A one-dimensional cluster A₂BC with contact forces

The real line holds two bosons A of mass 1, one particle B of mass 1 and one particle C of mass 9. H = Σpᵢ²/2mᵢ + Σgᵢⱼδ(xᵢ − xⱼ) over six pairs (ħ = 1), where g(AA) = 1, g(AB) = −2, g(AC) = −1 and g(BC) = 1. Is A₂BC stable, and where is the bottom E of its spectrum?

Decimal bounds, including those on the margin of stability, are rounded outwards (lower ones down, upper ones up). Percentages come from the printed bounds.

A pair of reduced mass μ has the cusp exp(−κ|x|), with κ = −μg: κ(AA) = −1 × 1/2 = −1/2, κ(AB) = 2 × 1/2 = 1, κ(AC) = 1 × 9/10 = 9/10 and κ(BC) = −1 × 9/10 = −9/10. So AB is bound at −½ × 1 × 2 = −1 and AC is bound at −½ × 9/10 × 1 = −9/20.

Hall–Post: the internal kinetic energy is the sum of the pairs' relative ones with weights (mᵢ + mⱼ)/12, and each weight divides that pair's energy. Dropping the AA and BC repulsion leaves E ≥ −2 × 1/(1/6) − 2 × (9/20)/(5/6) = −327/25 = −13.0800.

Barta: E is at least the least Hψ/ψ of any positive ψ. The product ψ of the six cusps cancels every δ, and decays in each gap at the rate a = Σκ of the pairs spanning it. With vᵢ = −∂ᵢ ln ψ/mᵢ, the six orderings up to reflection have
ordering | a | v | Hψ/ψ = −Σ½mv² | probability, rounded to sum to 1
AABC | 7/5, 19/5, 9/10 | −7/5, −12/5, 29/10, 1/10 | −49/50 − 72/25 − 841/200 − 9/200 = −811/100 | 0.0331
AACB | 7/5, 19/5, 11/10 | −7/5, −12/5, 3/10, 11/10 | −49/50 − 72/25 − 81/200 − 121/200 = −487/100 | 0.0271
ABAC | 7/5, 1/2, 9/10 | −7/5, 9/10, −2/5, 1/10 | −49/50 − 81/200 − 2/25 − 9/200 = −151/100 | 0.2517
ABCA | 7/5, 1/2, 7/5 | −7/5, 9/10, −1/10, 7/5 | −49/50 − 81/200 − 9/200 − 49/50 = −241/100 | 0.1618
ACAB | 7/5, 1/2, 11/10 | −7/5, 1/10, −3/5, 11/10 | −49/50 − 9/200 − 9/50 − 121/200 = −181/100 | 0.2059
BAAC | 11/10, 1/2, 9/10 | −11/10, 3/5, −2/5, 1/10 | −121/200 − 9/50 − 2/25 − 9/200 = −91/100 | 0.3204
The least value, in AABC, proves E ≥ −811/100 = −8.1100. The probabilities go as 1/Πa, and averaging with their unrounded values gives E ≤ −1.8348.

The v need not be a gradient. Squaring ∂ᵢ + mᵢvᵢ proves E ≥ −max Σ½mv² whenever the separation speeds of two neighbours, before and after their exchange, add up to at least −2g: −2 for AA, 4 for AB, 2 for AC and −2 for BC. The optimum rounds to this, with v reversed and negated in mirror images.
ordering | v | Σ½mv²
AABC | −0.4, −1.4, 1.76, 0 | 2.6088
AACB | −0.9, −1.9, 0.3, 0.06 | 2.6168
ABAC | −1.98, −0.73, 0.11, 0.29 | 2.61115
ABCA | −1.22, 0.86, −0.14, 1.68 | 2.6134
ACAB | −1.48, 0, −0.2, 1.72 | 2.5944
BAAC | −2.08, 0.67, −0.33, 0.19 | 2.60455
In ABCA, for instance, AB has 2.08 + 1.92 = 4 with BACA, BC has −1 − 1 = −2 with ACBA and CA has 1.82 + 0.18 = 2 with ABAC. Hence E ≥ −2.6168.

For an upper bound, let the rate in a gap depend freely on the two groups that it separates: a = 1.4 for A–ABC, 1.6 for B–A₂C, 1.4 for C–A₂B, 3.3 for A₂–BC and 1.2 for AB–AC.
ordering | probability, rounded to sum to 1 | v | Σ½mv² | contacts Σga
AABC | 0.0821 | −1.4, −1.9, 1.9, 7/45 | 4.699 | 1.4 − 6.6 + 1.4 = −3.8
AACB | 0.0718 | −1.4, −1.9, 17/90, 1.6 | 4.226 | 1.4 − 3.3 + 1.6 = −0.3
ABAC | 0.2257 | −1.4, 0.2, −0.2, 7/45 | 1.129 | −2.8 − 2.4 − 1.4 = −6.6
ABCA | 0.2256 | −1.4, 0.2, −1/45, 1.4 | 1.982 | −2.8 + 1.2 − 1.4 = −3
ACAB | 0.1974 | −1.4, 1/45, −0.4, 1.6 | 2.342 | −1.4 − 1.2 − 3.2 = −5.8
BAAC | 0.1974 | −1.6, 0.4, −0.2, 7/45 | 1.489 | −3.2 + 1.2 − 1.4 = −3.4
The unrounded entries give E ≤ −2.1685, and sums of 3, 8 and 24 such functions, with identical particles told apart and then symmetrized, give −2.2140, −2.2547 and −2.2707 (1.5 s).

Against E ≤ −2.2707, relative gaps are 476% for Hall–Post, 257% for Barta and 15% for the unrounded v, whose bound is −2.6079 (20 ms). Dropping the AA repulsion lowers that to −3.150. Dropping the BC repulsion lowers that to −3.058. Uncertified, the optimum's multipliers (and the trial state) give probability 0.164 (0.216) to ACAB, 0.149 (0.211) to ABAC and 0.231 (0.208) to ABCA, the trial state's three likeliest orderings, while ⟨δ⟩ is 0.37 (0.46) for AA, 0.98 (0.93) for AB, 0.88 (0.86) for AC and 0.10 (0.45) for BC.

The same bound on the fragments gives thresholds of at least −1.8019 for C + A₂B, at least −1.4509 for A + ABC, −29/20 for AB + AC, at least −0.6464 for B + A₂C and 0 for A₂ + BC. So A₂BC is stable, by at least 0.4688, or about 21% of |E|.